Cutting a C₁₀H₁₀ dication with one pentagon into fragments: lower bounds in the Hubbard model

The neutral parent is C₁₀H₁₀, with the SMILES C=CC=CC1=CC(=C)C=C1. Its 10 carbons, numbered in that order, have one π orbital each, and the 10 bonds are 1–2–…–8, 9–10, 5–10 and 7–9. The Hamiltonian is H = −t Σ hᵢⱼ + U Σ nᵢ↑nᵢ↓, where hᵢⱼ = Σσ (c†ᵢσ cⱼσ + h.c.) hops along a bond. Here t = 1 and U = 2, so energies are in units of t.

We bound E₀, the lowest energy of this finite lattice model with eight π electrons, using interacting pieces of at most five atoms.

Bounds are rounded outwards (lower ones down, upper ones up, after a tiny safety margin that can shift even round values), unless marked “about”. Gaps and percentages come from the printed numbers.

From above, the best determinant found, which breaks spin symmetry with |n↑ − n↓| up to 0.41, gives −8.420 and a Lanczos vector of spin 0 over 44,100 determinants gives E₀ ≤ −8.997, with a hopping energy of −11.0. For a lower bound, put xᵢ = nᵢ − 1 and qᵢ = xᵢ²/2. Since Σxᵢ = −2, the on-site terms equal 2Σqᵢ − 2, and any multiple μ(Σxᵢ + 2) can be subtracted. If H is cut into pieces, E₀ is at least the sum of their lowest eigenvalues, each taken over all electron numbers N and spins S (Anderson's bound).

Start with the bonds. Each term is shared equally among those of the 10 pieces that contain it. Here μ = −2.4, which leaves a constant of 2.8. Like pieces share a row.

piece | how many | N, S | energy ≥
−h₁₂ + 2q₁ + q₂ + 2.4x₁ + 1.2x₂ | 1 | 1, 1/2 | −2.110
−h₂₃ + q₂ + q₃ + 1.2(x₂ + x₃) | 3 | 1, 1/2 | −1.701
−h₄₅ + q₄ + (2/3)q₅ + 1.2x₄ + 0.8x₅ | 5 | 2, 0 | −1.653
−h₇₈ + (2/3)q₇ + 2q₈ + 0.8x₇ + 2.4x₈ | 1 | 1, 1/2 | −2.037

So E₀ ≥ 2.8 − 2.110 − 3×1.701 − 5×1.653 − 2.037 = −14.715. The pieces' ground states disagree: ⟨q₂⟩ is 0.167 in {1, 2} but 0.250 in {2, 3} (the trial state has 0.202). Moving a little of a term to the piece where it contributes the higher energy raises the sum.

The next table tunes the shares, then adds a free-electron piece that spans the whole graph (its minimum is −Σ|one-electron levels|), and then lets overlapping pieces trade terms Sᵢ·Sⱼ, xᵢxⱼ and longer hops that cancel in the sum. Each entry has its own tuned μ. A piece that lies inside a larger one is dropped. A linking piece is a bond that those rings miss, with its neighbours if that makes at most six.

pieces | how many | atoms in each | equal | tuned | free piece | trades | gap/hopping energy | seconds
bonds | 10 | 2 | −14.369 | −14.222 | −10.664 | −10.664 | 15% | 1.8
stars (an atom and its neighbours) | 8 | 3–4 | −11.040 | −10.290 | −9.975 | −9.691 | 6.3% | 2.7
connected triples | 12 | 3 | −11.738 | −11.326 | −10.249 | −9.917 | 8.4% | 3.4
pentagons with linking pieces | 5 | 4–5 | −10.349 | −9.555 | −9.538 | −9.346 | 3.2% | 4.8
connected sets of four | 15 | 4 | −11.134 | −9.976 | −9.771 | −9.428 | 3.9% | 12
bonds with all their neighbours | 8 | 4–5 | −10.798 | −9.789 | −9.661 | −9.318 | 2.9% | 9.6

For the bonds with all their neighbours, the three steps remove 56%, 7% and 19% of the equal shares' gap. Without the free piece, the tuned bonds do worse than simply dropping U, which gives about −11.65.

Here is a whole certificate on the pentagons with linking pieces, with the shares from the column “tuned” rounded. Here μ = −0.85, which leaves a constant of −0.3. One piece is left with no terms. A piece's slack is its mean in the trial state less its bound.

piece | copies | N, S | energy ≥ | slack
−(h₁₂ + h₂₃) − 0.65h₃₄ + 2(q₁ + q₂) + 1.7q₃ + 0.55q₄ + 0.85(x₁ + x₂) + 0.6x₃ + 0.25x₄ | 1 | 4, 0 | −2.620 | 0.110
−0.35h₃₄ − h₄₅ − 0.55h₅₆ − 0.5h₅,₁₀ + 0.3q₃ + 1.45q₄ + 2q₅ + 0.5q₆ + 0.15q₁₀ + 0.25x₃ + 0.6x₄ + 0.65x₅ + 0.15x₆ | 1 | 4, 1 | −2.141 | 0.237
−0.45(h₅₆ + h₆₇) − 0.5(h₅,₁₀ + h₇₉) − h₉,₁₀ + 1.05q₆ − 0.1q₇ + 2.05q₉ + 1.85q₁₀ + 0.2x₅ + 0.55x₆ + 0.15x₇ + 0.85(x₉ + x₁₀) | 1 | 4, 0 | −2.687 | 0.143
−0.55h₆₇ − h₇₈ − 0.5h₇₉ + 0.45q₆ + 2.1q₇ + 2q₈ − 0.05q₉ + 0.15x₆ + 0.7x₇ + 0.85x₈ | 1 | 3, 1/2 | −1.851 | 0.112

So E₀ ≥ −0.3 − 2.620 − 2.141 − 2.687 − 1.851 = −9.599. The slacks add up to 0.602, which is this certificate's gap, and 39% of that lies in the piece on {3, 4, 5, 6, 10}. The best entry in the table of all the cuts gives −9.318 ≤ E₀ ≤ −8.997.